Building the Kantorovich potential of four dipoles on 12 sites of a square lattice

A finite lattice model has four dipoles, at most one per site. The sites are A (0,0), B (1,0), C (2,0), D (1,1), E (2,1), F (3,1), G (4,1), H (1,2), J (2,2), K (3,2), L (1,3), M (2,3):

  A B C
    D E F G
    H J K
    L M

The dipolar pair energy 200/r³ is rounded to w = 200, 71, 25, 18, 9, 7, 6, 4, 3 at squared distances r² = 1, 2, 4, 5, 8, 9, 10, 13, 17. The mean occupations are ρ = A 0.2, B 0.2, C 0.2, D 0.2, E 0.2, F 0.2, G 0.2, H 0.4, J 0.5, K 0.3, L 0.5, M 0.9. A plan is a mixture of configurations (lists of occupied sites) with these means, and V is the least mean repulsion of any plan. No quantum state with these occupations has less.

The pair energies are
    B   C   D   E   F   G   H   J   K   L   M
A 200  25  71  18   6   3  18   9   4   6   4
B     200 200  71  18   6  25  18   9   7   6
C          71 200  71  18  18  25  18   6   7
D             200  25   7 200  71  18  25  18
E                 200  25  71 200  71  18  25
F                     200  18  71 200   9  18
G                           6  18  71   4   9
H                             200  25 200  71
J                                 200  71 200
K                                      18  71
L                                         200

Given any potential u on the sites, call a configuration's repulsion minus its sum of u its net energy. If c is the lowest of the 495 net energies, averaging gives V ≥ c + Σ u_i ρ_i. Start from the potential of ρ less the one unit of charge nearest the site (its own first), rounded: u = A 21, B 35, C 43, D 104, E 164, F 80, G 27, H 223, J 338, K 121, L 216, M 247. The lowest is BGJL, with c = 124 − 35 − 27 − 338 − 216 = −492, so V ≥ −492 + 719.6 = 227.6.

If every lowest configuration has at most k dipoles in a set S, but ρ(S) > k, raising u on S by δ gains δ(ρ(S) − k), until a fuller configuration ties. Each step scans many sets for an S with a large gain. It lists the configurations that are lowest, then one that ties with them soonest and its present net energy.
1. S = JKM has ρ = 1.7 but gets 1 from BGJL. CHKM has 2 there, at 210 − 43 − 223 − 121 − 247 = −424, so δ = 68. Now u = (21, 35, 43, 104, 164, 80, 27, 223, 406, 189, 216, 315), c = −560, V ≥ 275.2.
2. S = LM has ρ = 1.4 but gets 1 from BGJL, CHKM. EKLM has 2 there, at 403 − 164 − 189 − 216 − 315 = −481, so δ = 79. Now u = (21, 35, 43, 104, 164, 80, 27, 223, 406, 189, 295, 394), c = −639, V ≥ 306.8.
3. S = ABCDEFGM has ρ = 2.3 but gets 2 from BGJL, CHKM, EKLM. DGJM has 3 there, at 323 − 104 − 27 − 406 − 394 = −608, so δ = 31. Now u = (52, 66, 74, 135, 195, 111, 58, 223, 406, 189, 295, 425), c = −701, V ≥ 316.1.
4. S = FHJLM has ρ = 2.5 but gets 2 from BGJL, CHKM, DGJM, EKLM. AFJL has 3 there, at 172 − 52 − 111 − 406 − 295 = −692, so δ = 9. Now u = (52, 66, 74, 135, 195, 120, 58, 232, 415, 189, 304, 434), c = −719, V ≥ 320.6.
5. S = DFHLM has ρ = 2.2 but gets at most 2 from AFJL, BGJL, CHKM, DGJM, EKLM. DKLM has 3 there, at 350 − 135 − 189 − 304 − 434 = −712, so δ = 7. Now u = (52, 66, 74, 142, 195, 127, 58, 239, 415, 189, 311, 441), c = −733, V ≥ 322.
6. S = FGHLM has ρ = 2.2 but gets 2 from AFJL, CHKM, DGJM, DKLM, EKLM. DFLM has 3 there, at 295 − 142 − 127 − 311 − 441 = −726, so δ = 7. Now u = (52, 66, 74, 142, 195, 134, 65, 246, 415, 189, 318, 448), c = −747, V ≥ 323.4.
7. S = ABM has ρ = 1.3 but gets 1 from AFJL, CHKM, DFLM, DGJM, DKLM, EGHM, EKLM. AFHM has 2 there, at 135 − 52 − 134 − 246 − 448 = −745, so δ = 2. Now u = (54, 68, 74, 142, 195, 134, 65, 246, 415, 189, 318, 450), c = −749, V ≥ 324.
8. S = ACDEHJLM has ρ = 3.1 but gets 3 from AFHM, AFJL, BJLM, CHKM, DFLM, DGJM, DKLM, EGHM, EKLM. CJLM has 4 there, at 509 − 74 − 415 − 318 − 450 = −748, so δ = 1. Now u = (55, 68, 75, 143, 196, 134, 65, 247, 416, 189, 319, 451), c = −752, V ≥ 324.1.

No set is short now, yet the lowest configurations still can't be mixed into ρ. Maximizing over all potentials at once, a linear program, gives u = (55, 68, 75, 151, 199, 127, 55, 253, 417, 182, 317, 444), c = −744 and V ≥ 324.4. Its lowest configurations do yield a plan, which attains that bound:
probability | configuration | repulsion | sum of u
0.2 | BJLM | 18 + 7 + 6 + 71 + 200 + 200 = 502 | 1246
0.1 | AFHM | 6 + 18 + 4 + 18 + 18 + 71 = 135 | 879
0.1 | AFJL | 6 + 9 + 6 + 71 + 9 + 71 = 172 | 916
0.1 | CHKM | 18 + 18 + 7 + 25 + 71 + 71 = 210 | 954
0.1 | CJLM | 25 + 6 + 7 + 71 + 200 + 200 = 509 | 1253
0.1 | DGJM | 7 + 71 + 18 + 18 + 9 + 200 = 323 | 1067
0.1 | DKLM | 18 + 25 + 18 + 18 + 71 + 200 = 350 | 1094
0.1 | EGHM | 25 + 71 + 25 + 6 + 9 + 71 = 207 | 951
0.1 | EHKM | 71 + 71 + 25 + 25 + 71 + 71 = 334 | 1078
Hence V = 0.2·502 + 0.1·135 + 0.1·172 + 0.1·210 + 0.1·509 + 0.1·323 + 0.1·350 + 0.1·207 + 0.1·334 = 324.4, which is 223.48 below the mean field, Σ_{i<j} w_ij ρ_i ρ_j = 547.88. Relative to that 223.48, the gap was 43% initially, 7.9% after step 2, 1.7% after step 4, 0.45% after step 6 and 0.13% after step 8.

A state with this density exceeds V by its mean net energy above c. The next configurations are AJLM (1 above), AHKM (3 above), BHKM (4 above), DFJL (4 above), EKLM (5 above) and BFHM (8 above), which ties with two others. So any state with this density, quantum or classical, whose repulsion is at most 324.5 has at least 90% of its probability on the 14 lowest ones.